Diffusion coefficient of an exclusion process with neighbour-dependent hopping

Each site of an infinite chain is empty (0) or holds a particle (1). Strings of adjacent sites change at these rates:
0100 ⇌ 0010: 10 both ways
0101 ⇌ 0011: 1 both ways
1100 ⇌ 1010: 1 both ways
1101 ⇌ 1011: 4 both ways
In equilibrium the sites are independent, and 0, 1 have probabilities 3/4, 1/4. Particles are conserved, so there is no gap: if nothing else is conserved, hydrodynamics predicts that a wave of small wave number k relaxes at the rate Dk². Bound the Green–Kubo coefficient D.

Bounds are rounded outwards (lower ones down, upper ones up). Percentages come from the printed bounds, and the one after “at least” is rounded down.

The density is 1/4, and the particle number's variance per site is χ = 3/16. By the Varadhan–Spohn formula, Dχ is the infimum of ΣPc(d + δG)². The sum is over the forward moves, of probability P, rate c and particle displacement d, and δG is the change in any weighted count G of local patterns. G = 0 gives Dχ ≤ (27/256)(10) + (9/256) + (9/256) + (3/256)(4) = 75/64, so D ≤ 25/4.

Upper bounds. Let N count a pattern, with * for any site. Scaling one count optimally removes b²/A, where b = ΣPc·d·δG and A = ΣPc·δG². For G = N(1*11) − N(11*1), the flux Pc, in units of 1/32768, splits by (d, δG) as (1, −1): 945, (1, 0): 31947, (1, 1): 4887, (1, 2): 621. The distinct gains from a pattern of up to 4 sites that contains no 0, alone or less its mirror image:
G | b | A | D ≤
N(1*11) | 81/1024 | 927/8192 | 5.956
N(1*11) − N(11*1) | 81/512 | 2079/8192 | 5.725

Lower bounds. Take other reversible rates a, of either sign, on the same moves, such that forward minus backward rates in a window equal h(window less its last site) − h(window less its first). Then ΣPa·δG = 0 for every G, and Cauchy–Schwarz gives Dχ ≥ (ΣPad)²/Σ(Pa²/c).
With each rule padded to 4 sites, take a = 9 for 0100→0010, 2 for 0101→0011, 2 for 1100→1010, −5 for 1101→1011. Then h = 9[*1*] − 7[*11] + 7[1*1] − 7[11*], where brackets test a pattern. So Dχ ≥ (33/32)²/(6189/5120), and D ≥ 4.692.
With each rule padded to 6 sites, take a = 18 for 001000→000100, 16 for 001001→000101, 16 for 101000→100100, 14 for 101001→100101, 3 for 001010→000110, 6 for 001011→000111, 1 for 101010→100110, 4 for 101011→100111, 3 for 011000→010100, 1 for 011001→010101, 6 for 111000→110100, 4 for 111001→110101, −7 for 011010→010110, −4 for 011011→010111, −4 for 111010→110110, −1 for 111011→110111. Then h = 18[**1**] − 2[**1*1] − 15[**11*] + 5[**111] + 2[*1**1] + 13[*1*1*] − 5[*1*11] − 15[*11**] + 5[*111*] + 2[1**1*] − 2[1*1**] − 5[11*1*] + 5[111**]. So Dχ ≥ (501/256)²/(166971/40960), and D ≥ 5.010.

Optimizing over all patterns, or all such rates, within a window:
sites | independent choices of a | D ≥ | D ≤ | seconds
2 | – | – | 6.250 | <0.01
3 | – | – | 6.250 | <0.01
4 | 2 | 4.692 | 5.725 | <0.01
5 | – | – | 5.589 | 0.01
6 | 4 | 5.014 | 5.514 | 0.05
7 | – | – | 5.480 | 0.3
8 | 10 | 5.241 | 5.462 | 1
10 | 32 | 5.334 | – | 2

So 5.334 ≤ D ≤ 5.462, a width of 2.3% of the upper bound. The uncorrelated estimate G = 0 is too high by at least 14%. With the same rates at other densities (a on 8 sites, G on 7):
density | bound from G = 0 | D ≥ | D ≤
1/28 | 9.373 | 9.340 | 9.348
1/10 | 8.320 | 8.095 | 8.145
1/2 | 4.000 | 2.439 | 2.756
3/4 | 3.250 | 2.610 | 2.686